# A lower bound from separate bonds, with squares for the couplings between them: two S–H σ bonds and one lone pair of hydrogen sulfide with its S–H2 and S–H3 bonds stretched to 1.90 Å

Hydrogen sulfide (H₂S, SMILES S), with its S–H2 and S–H3 bonds stretched from 1.33 to 1.90 Å. We keep 6 electrons in 5 atom-centred combinations of RHF/cc-pVDZ orbitals, and freeze the other 12. They are 1 = px(S), 2 = p(S→H2), 3 = s(H2), 4 = p(S→H3), 5 = s(H3). Only the Coulomb integrals (pp|qq) and the larger exchange integrals (pq|pq) are kept, and the mean field of the others is included in h. Off-diagonal elements of h that are smaller than 20 millihartree are dropped.

H = Σ h_pq E_pq + ½ Σ (pq|rs) (E_pq E_rs − δ_qr E_ps), where E_pq = a†_p↑ a_q↑ + a†_p↓ a_q↓. It is defined by these rounded integrals, in units of 5 millihartree, with h_pq = h_qp and (pq|rs) = (qp|rs) = (rs|pq). Any others are zero.
h11 = −445, h22 = −467, h33 = −358, h44 = −467, h55 = −358, h23 = −28, h24 = −5, h25 = −4, h34 = −4, h45 = −28
(11|11) = 94, (11|22) = 86, (11|33) = 50, (11|44) = 86, (11|55) = 50, (22|22) = 104, (22|33) = 64, (22|44) = 89, (22|55) = 51, (33|33) = 139, (33|44) = 51, (33|55) = 38, (44|44) = 104, (44|55) = 64, (55|55) = 139
(12|12) = 6, (14|14) = 6, (24|24) = 7

Proved bounds are rounded outwards, the gaps between them come from the printed numbers, and a number after “at most” is rounded up. Means, estimates and other approximate numbers below are rounded one at a time, so a list of them can miss its exact total in the last digit, and one that shows as zero may just be small. The bounds and gains that are used to compare choices come from unrounded coefficients, so a proof with rounded ones can differ from them. Choices that are combined are tuned again together, so their gains do not simply add.

The aim is to bound the lowest energy E of 6 electrons from below, while solving nothing larger than two orbitals. Write E12 for E_pq with p = 1 and q = 2, n1 = E11, T12 = E12 + E21, d1 = n1 (n1 − 1)/2 for double occupation, and |X|² = X†X.

An exchange integral K = (pq|pq) contributes −½ K n_p n_q − 2K S_p·S_q + K P_pq to H, where S_p is the spin in orbital p and P_pq = (E_pq² + E_qp²)/2 moves a pair. Between fragments, count its first term as part of the Coulomb repulsion.

## Choosing the fragments

Keep together pairs of orbitals that form bonds in the Hartree–Fock state, and give each fragment the number of electrons that it has there, rounded:
A: orbital 1, with two electrons
B: orbitals 2 and 3, joined by h23 = −28, with two electrons
C: orbitals 4 and 5, joined by h45 = −28, with two electrons
Solving each bond in the mean field of the rest gives occupations near m = (2, 1.1, 0.9, 1.1, 0.9). The potential that these put on each orbital from the other fragments is (272.6, 305.95, 190.3, 305.95, 190.3). Measure each fragment's excess of electrons Q, and each bond's dipole D, from them:
QA = n1 − 2, QB = n2 + n3 − 2, QC = n4 + n5 − 2
DB = (n2 − n3)/2 − 0.1, DC = (n4 − n5)/2 − 0.1

Then, with the mean field's double counting as the constant,
H = −780.415 + HA + HB + HC + W − 5 T24 − 4 T25 − 4 T34 − 12 S1·S2 + 6 P12 − 12 S1·S4 + 6 P14 − 14 S2·S4 + 7 P24
HA = −172.4 n1 + 94 d1
HB = −161.05 n2 − 167.7 n3 + 104 d2 + 139 d3 + 64 n2 n3 − 28 T23
HC = −161.05 n4 − 167.7 n5 + 104 d4 + 139 d5 + 64 n4 n5 − 28 T45
W = 66.5 QA QB + 66.5 QA QC + 33 QA DB + 33 QA DC + 56.375 QB QC + 23.75 QB DC + 23.75 QC DB + 21.5 DB DC

## A trial state

Each bond's lowest singlet comes from a 3 × 3 matrix. With the electrons created in the order of their orbitals, up before down, the fragments' states are close to
φA = |2⟩, with ⟨HA⟩ ≈ −250.80
φB = 35|20⟩ + 50|↑↓⟩ − 50|↓↑⟩ + 27|02⟩, with ⟨HB⟩ ≈ −299.30 and ⟨DB²⟩ ≈ 0.28
φC = 35|20⟩ + 50|↑↓⟩ − 50|↓↑⟩ + 27|02⟩, with ⟨HC⟩ ≈ −299.30 and ⟨DC²⟩ ≈ 0.28
From the unrounded means, their product Φ has an energy of about −1629.79. Mixing in a little of what the couplings do to it, in amounts that are tuned numerically with the whole of H, gives
ψ = (1 − 0.09 DB DC + 0.05 E24 + 0.04 E25 + 0.05 E42 + 0.04 E43) Φ
and summing exactly over its determinants shows that E ≤ −1630.25.

## A first bound

Each T lies between −2 and 2, so the hops between fragments contribute at least −26. Each P_pq − 2 S_p·S_q is at least −1, as its two parts act on different occupations, so the exchange contributes at least −19. W has only cross terms, and since 2xy ≥ −x² − y², it becomes a sum of squares once enough of each Q² and D² is added. What is added is subtracted from that fragment's Hamiltonian. The amounts are tuned numerically. A Q² costs nothing so long as the fragment still prefers its own number of electrons, but a D² costs its mean value, so the tuning keeps those small.

Completing squares exactly, with the last Q eliminated, confirms that
W + 33.1 QA² + 55.4 QB² + 55.4 QC² + 16 DB² + 16 DC² ≥ 0.
Subtract from each fragment's Hamiltonian all the terms that were added for it to complete squares, and also μQ, with μ = −40, which changes nothing as the Q add up to zero. Its lowest levels with each number of electrons, rounded down, are then these.

| fragment | 0 | 1 | 2 | 3 | 4 |
| --- | --- | --- | --- | --- | --- |
| A | −212.40 | −245.50 | −250.80 | none | none |
| B | −301.76 | −292.37 | −304.12 | −293.88 | −300.26 |
| C | −301.76 | −292.37 | −304.12 | −293.88 | −300.26 |

Adding the lowest of each gives E ≥ −780.415 − 26 − 19 − 250.8 − 304.12 − 304.12 = −1684.455.

The lower bound is at most 54.21 below the upper bound. Evaluating each nonnegative part in ψ shows where that slack lies.

| part | slack |
| --- | --- |
| the bound on the hops | 25.20 |
| the bound on the exchange | 19.03 |
| the quadratic form | 8.92 |
| fragment A, above its lowest level | 0.00 |
| fragment B, above its lowest level | 0.53 |
| fragment C, above its lowest level | 0.53 |

## What to improve

The couplings lower the energy from Φ to ψ by only about 0.46, as they act at second order, while this bound pays for them at first order. The cure is to use squares whose large part gives zero on Φ.

For the hops, it may help to use each bond's bonding and antibonding orbitals, which are nearly full and nearly empty unless the bond is stretched. Name them after the bond, with a star for antibonding. Before normalizing, simple ones are
B = (1, 1) and B* = (1, −1) on orbitals 2 and 3, with ⟨nB*⟩ ≈ 0.11 in φB
C = (1, 1) and C* = (1, −1) on orbitals 4 and 5, with ⟨nC*⟩ ≈ 0.11 in φC
Between the normalized orbitals, the hops are
−6.5 T(B, C) − 2.5 T(B, C*) − 2.5 T(B*, C) + 1.5 T(B*, C*)

With the best coefficients, better squares would gain this much (computed, not proved).

| better squares for | gain |
| --- | --- |
| the hops as they stand | 12.56 |
| the hops in terms of bonding and antibonding orbitals | 22.11 |
| the exchange | 15.55 |
| the dipoles | 8.78 |

Combined with the exchange and the dipoles, the two ways of treating the hops would gain about 35.53 and 45.18 in all, when tuned together. Treat the hops in terms of bonding and antibonding orbitals, the exchange and the dipoles.

Besides rounding, two things can make a proof fall short: its tuning leaves safety margins, and it doesn't split a coupling between two fragments if either unrounded part would be under a fifth of it.

## Squares for the hops that Pauli's principle blocks

A hop τ T between two nearly full orbitals p and q can hardly act. Summing over spin, |α a_p† − τ a_q†|²/α = τ T_pq + α (2 − n_p) + (τ²/α)(2 − n_q), in which both new terms nearly vanish on Φ. Between two nearly empty orbitals, use |α a_p + τ a_q|²/α in the same way. With α tuned, and rounding up,
−6.5 T(B, C) + 6.52(2 − nB) + 6.49(2 − nC) ≥ 0
1.5 T(B*, C*) + 1.5 nB* + 1.5 nC* ≥ 0

## Squares for the charge transfer

Let [Q > 0] and [Q < 0] project on too many and too few electrons in the fragment of orbital p. Removing an electron from p either starts from Q > 0 or ends at Q < 0, so, summing over spin,
|α a_p [Q > 0] + τ a_q|²/α + |α′ a_p† [Q < 0] − τ a_q†|²/α′ = τ T_pq + α n_p [Q > 0] + (τ²/α) n_q + α′ (2 − n_p) [Q < 0] + (τ²/α′)(2 − n_q).
The terms with α and α′ act only on ionized fragments, whose levels have room to come down. A hop's coefficient can be split into a part τ for each of its ends, to use the room in both fragments. With tuned values, and rounding up,
−2.5 T(B, C*) + 3.2 nB [QB > 0] + 1.96 nC* + 19(2 − nB) [QB < 0] + 0.33(2 − nC*) ≥ 0
−2.5 T(B*, C) + 3.1 nC [QC > 0] + 2.02 nB* + 19(2 − nC) [QC < 0] + 0.33(2 − nB*) ≥ 0

## Squares for the exchange

The spin S_p of one orbital in a bond turns the bond's singlet into its triplet. So does the anti-Hermitian spin current S_pq − S_qp, where S_pq = ½ a_p† σ a_q with σ the Pauli matrices. A combination Y of the two annihilates the singlet if, apart from its sign, the current's coefficient is the covalent amplitude divided by the sum of the ionic ones. Rounding that gives
Y2 = S2 − 0.81(S23 − S32)
Y4 = S4 − 0.81(S45 − S54)

The spin of a filled or empty orbital gives zero on Φ as it is, so there Y_p = S_p. For a spin S_r in another fragment, summing over components, |α Y_p + ½ τ S_r|²/α = τ S_p·S_r + α |Y_p|² + (τ²/4α) S_r², and α can grow until an excited level of p's fragment comes down to its ground state. With tuned values, and rounding up,
−12 S1·S2 + 7.64|Y2|² + 4.72 S1² ≥ 0
−12 S1·S4 + 7.56|Y4|² + 4.77 S1² ≥ 0
−7 S2·S4 + 7.6|Y2|² + 1.62 S4² ≥ 0
−7 S2·S4 + 7.5|Y4|² + 1.64 S2² ≥ 0

Removing a pair from orbital p, with b_p = a_p↓ a_p↑, either starts from Q > 0 in its fragment or ends at Q < −1. With brackets for the projectors on these, and e_p = 1 − n_p + d_p for an empty orbital, the squares |α b_p [Q > 0] + τ b_q|²/α + |α′ b_p† [Q < −1] + τ b_q†|²/α′ give, after rounding up,
6 P12 + 9.47 e1 [QA < −1] + 3.81 e2 ≥ 0
6 P14 + 9.5 e1 [QA < −1] + 3.79 e4 ≥ 0
3 P24 + 3.6 d2 [QB > 0] + 2.5 d4 + 57 e2 [QB < −1] + 0.16 e4 ≥ 0
4 P24 + 4.77 d4 [QC > 0] + 3.36 d2 + 57 e4 [QC < −1] + 0.29 e2 ≥ 0

## Squares for the dispersion

Give half of each product of two dipoles to each of its bonds. The terms of W with a dipole are then Σ D V, where the fields are
VB = 33 QA + 23.75 QC + 10.75 DC
VC = 33 QA + 23.75 QB + 10.75 DB
D doesn't vanish on a bond's state φ, but the anti-Hermitian current E_pq − E_qp excites φ in nearly the same way. So R = D + y (E_pq − E_qp) nearly annihilates it, when y minimizes the length of Rφ:
RB = DB − 0.31(E23 − E32), with ⟨|RB|²⟩ ≈ 0.002 in φB
RC = DC − 0.31(E45 − E54), with ⟨|RC|²⟩ ≈ 0.002 in φC
The current drops out of the cross term of the square w |R + V/2w|² = w |R|² + D V + V²/4w, because it commutes with V. That replaces D V by −V²/4w, a polarization energy, and subtracts w |R|² from the bond's Hamiltonian. So w can grow until that brings one of the bond's other levels down to φ. Tuning all the coefficients together gives w = 36.1 for B and w = 36.1 for C. What is left of W is its terms with two Q, which we call W′.

## The improved bound

Completing squares exactly, with the last Q eliminated, confirms that
W′ − VB²/144.4 − VC²/144.4 + 43.9 QA² + 33.3 QB² + 33.3 QC² + 3.6 DB² + 3.5 DC² ≥ 0.
Subtract from each fragment's Hamiltonian all the terms that were added for it to complete squares, and also μQ, with μ = −27, which changes nothing as the Q add up to zero. Its lowest levels with each number of electrons, rounded down, are then these.

| fragment | 0 | 1 | 2 | 3 | 4 |
| --- | --- | --- | --- | --- | --- |
| A | −248.57 | −250.42 | −250.80 | none | none |
| B | −300.40 | −302.33 | −304.35 | −303.05 | −258.50 |
| C | −300.19 | −301.84 | −304.20 | −303.02 | −258.49 |

Adding the lowest of each gives E ≥ −780.415 − 250.8 − 304.35 − 304.2 = −1639.765.

The lower bound is at most 9.52 below the upper bound. Evaluating each nonnegative part in ψ shows where that slack lies.

| part | slack |
| --- | --- |
| the squares for T(B, C) | 1.42 |
| the squares for T(B, C*) | 0.54 |
| the squares for T(B*, C) | 0.55 |
| the squares for T(B*, C*) | 0.36 |
| the squares for S1·S2 | 0.01 |
| the squares for P12 | 0.40 |
| the squares for S1·S4 | 0.01 |
| the squares for P14 | 0.40 |
| the squares for S2·S4 | 1.78 |
| the squares for P24 | 1.14 |
| the square with RB | 0.21 |
| the square with RC | 0.21 |
| the quadratic form | 1.53 |
| fragment A, above its lowest level | 0.00 |
| fragment B, above its lowest level | 0.45 |
| fragment C, above its lowest level | 0.51 |

## Result

So, rounding outwards, −1639.77 ≤ E ≤ −1630.25 is proved for this Hamiltonian. The window is 9.52 wide (about 48 millihartree). Diagonalizing in floating point gives E ≈ −1630.65, which isn't part of the proof.